Intermediate Hamiltonians for a Gaussian shell in two dimensions

In the continuum in two dimensions, H = −∇² + V(r) (ħ = 1, mass ½), with V(r) = −2e^(−(r − 2)²). Bound the lowest level E with |m| = 1 and with |m| = 2, by splitting off a solvable Coulomb Hamiltonian H₀ and projecting the rest on N functions. Errors, in brackets, are relative to the binding energy.

Bounds are rounded outwards (lower ones down, upper ones up), and the Sturmians' κ and Z in the safe direction. Errors come from the printed numbers.

Write H = H₀ + W with W > 0. By Cauchy–Schwarz, W ≥ Σ|i⟩(B⁻¹)ᵢⱼ⟨j| for any N functions, where Bᵢⱼ = ⟨i|1/W|j⟩. Bazley takes H₀'s lowest eigenstates, so the levels are bounded below by those of an N×N matrix, but capped at the first level of H₀ that is left out. Ritz's upper bound uses ⟨i|W|j⟩ in place of B⁻¹. Integrals and eigenvalues are enclosed in interval arithmetic, and errors are measured from the middle of a validated node count's interval. The tables give that matrix's lowest eigenvalue, the cap, and the resulting bounds.

For |m| = 1, −0.64892 < E < −0.64891. The base potential −4.6/r leaves W = 4.6/r − 2e^(−(r − 2)²). H₀'s levels begin −529/225, −0.8464 and −529/1225, and its first two reduced radial functions are r^(3/2) e^(−23r/15) and (1 − 46r/75)r^(3/2) e^(−23r/25). In the first, ⟨1/W⟩ ≈ 0.971521, whose inverse 1.02931 replaces ⟨W⟩ ≈ 3.66245. For N = 2, with normalized functions, B ≈ [[0.971521, −0.500610], [−0.500610, 1.26855]] and B⁻¹ ≈ [[1.29205, 0.509883], [0.509883, 0.989518]].
N | matrix's lowest | cap | lower | Ritz
1 | −1.3218 | −0.8464 | −1.322 (104%) | 1.32 (303%)
2 | −1.2462 | −529/1225 | −1.247 (92%) | −0.357 (45%)
3 | −1.2097 | −529/2025 | −1.210 (86%) | −0.408 (37%)
4 | −1.1916 | −529/3025 | −1.192 (84%) | −0.430 (34%)
6 | −1.1752 | −529/5625 | −1.176 (81%) | −0.448 (31%)

The deeper base −12/r, tuned for N = 6, has the levels −16, −5.76 and −144/49. In its lowest state, ⟨1/W⟩ ≈ 0.04281508, whose inverse 23.3563 replaces ⟨W⟩ ≈ 31.7430. For N = 2, with normalized functions, B ≈ [[0.04281508, −0.01854288], [−0.01854288, 0.1635126]] and B⁻¹ ≈ [[24.5626, 2.78548], [2.78548, 6.43162]].
N | matrix's lowest | cap | lower | Ritz
1 | 7.356 | −5.76 | −5.76 (788%) | 15.8 (2530%)
2 | −0.2126 | −144/49 | −2.94 (353%) | 0.51 (179%)
3 | −0.65318 | −16/9 | −1.78 (174%) | −0.606 (6.6%)
4 | −0.65610 | −144/121 | −1.191 (84%) | −0.619 (4.6%)
6 | −0.65739 | −0.64 | −0.6574 (1.3%) | −0.632 (2.6%)
The cap sets the lower bound on E at N = 1, 2, 3 and 4.

Bound Coulomb states are not complete, but the Sturmians Sₙ, which are r^(3/2) e^(−κr) times Laguerre polynomials orthonormal in the weight 1/r, are. With a base −Z/r, they make H₀ + κ² diagonal, with entries 2κ(n + 1.5) − Z for n = 0, 1, …. Projecting W on Sₙ/r then proves E ≥ −κ² if that diagonal plus B⁻¹ is positive, and no omitted entry is negative. Any Z ≥ 4.3 keeps W positive, and Z is taken about as large as the omitted entries allow. The Ritz column uses its own κ, at which −κ² is its result. For N = 1, κ = 0.962 and Z = 4.8 give the entries −1.914 and 0.01, and B⁻¹ ≈ 1.915748 lifts the first to 0.0017. For N = 2, κ = 0.868 and Z = 6 give the entries −3.396, −1.66 and 0.076. Then B ≈ [[0.2900552, −0.04046423], [−0.04046423, 0.2085247]], and the sum [[0.147547, 0.687626], [0.687626, 3.26903]] has determinant 0.0095.
N | κ | Z | lower | Sturmian Ritz | time
1 | 0.962 | 4.8 | −0.926 (43%) | −0.438 (33%) | 90 ms
2 | 0.868 | 6 | −0.754 (16%) | −0.446 (31%) | 0.2 s
3 | 0.837 | 7.5 | −0.701 (8.0%) | −0.544 (16%) | 0.3 s
4 | 0.824 | 9 | −0.679 (4.6%) | −0.605 (6.8%) | 0.5 s
6 | 0.8111 | 12.1 | −0.6579 (1.4%) | −0.616 (5.1%) | 1.0 s
From below, these Sturmians don't beat the best result with six bound states.

For |m| = 2, −0.02972 < E < −0.02971. With the base −4.6/r, H₀'s levels begin −0.8464, −529/1225 and −529/2025, and its first two reduced radial functions are r^(5/2) e^(−23r/25) and (1 − 46r/175)r^(5/2) e^(−23r/35). In the first, ⟨1/W⟩ ≈ 1.80092, whose inverse 0.555272 replaces ⟨W⟩ ≈ 0.895638. For N = 2, with normalized functions, B ≈ [[1.800918, 0.2837667], [0.2837667, 1.818815]] and B⁻¹ ≈ [[0.569267, −0.0888155], [−0.0888155, 0.563665]].
N | matrix's lowest | cap | lower | Ritz
1 | −0.2911 | −529/1225 | −0.432 (1350%) | 0.0493 (266%)
2 | −0.2956 | −529/2025 | −0.296 (896%) | 0.0429 (244%)
3 | −0.2952 | −529/3025 | −0.296 (896%) | 0.0344 (216%)
4 | −0.2946 | −529/4225 | −0.295 (893%) | 0.0260 (187%)
6 | −0.2938 | −529/7225 | −0.294 (889%) | 0.0085 (129%)
The cap sets the lower bound on E at N = 1.

The deeper base −6.4/r, tuned for N = 6, has the levels −1.6384, −1024/1225 and −1024/2025. In its lowest state, ⟨1/W⟩ ≈ 0.665718, whose inverse 1.50214 replaces ⟨W⟩ ≈ 2.04960. For N = 2, with normalized functions, B ≈ [[0.6657175, −0.05789025], [−0.05789025, 0.8390721]] and B⁻¹ ≈ [[1.51121, 0.104263], [0.104263, 1.19899]].
N | matrix's lowest | cap | lower | Ritz
1 | −0.1363 | −1024/1225 | −0.836 (2710%) | 0.412 (1490%)
2 | −0.1484 | −1024/2025 | −0.506 (1600%) | 0.082 (376%)
3 | −0.1486 | −1024/3025 | −0.339 (1040%) | 0.079 (366%)
4 | −0.1487 | −1024/4225 | −0.243 (718%) | 0.0444 (249%)
6 | −0.1487 | −1024/7225 | −0.149 (401%) | 0.0161 (154%)
The cap sets the lower bound on E at N = 1, 2, 3 and 4.

With Sturmians, the entries are 2κ(n + 2.5) − Z. For N = 1, κ = 0.658 and Z = 4.6 give the entries −1.31 and 0.006, and B⁻¹ ≈ 1.74369 lifts the first to 0.43. For N = 2, κ = 0.522 and Z = 4.67 give the entries −2.06, −1.016 and 0.028. Then B ≈ [[0.399770, 0.211525], [0.211525, 0.461438]], and the sum [[1.24244, −1.51385], [−1.51385, 1.84509]] has determinant 0.00067.
N | κ | Z | lower | Sturmian Ritz | time
1 | 0.658 | 4.6 | −0.433 (1360%) | none found | 70 ms
2 | 0.522 | 4.67 | −0.273 (819%) | none found | 0.2 s
3 | 0.456 | 4.99 | −0.208 (600%) | none found | 0.2 s
4 | 0.41 | 5.32 | −0.169 (469%) | none found | 0.3 s
6 | 0.356 | 5.9 | −0.1268 (327%) | none found | 0.5 s
From below, six Sturmians beat the best result with six bound states.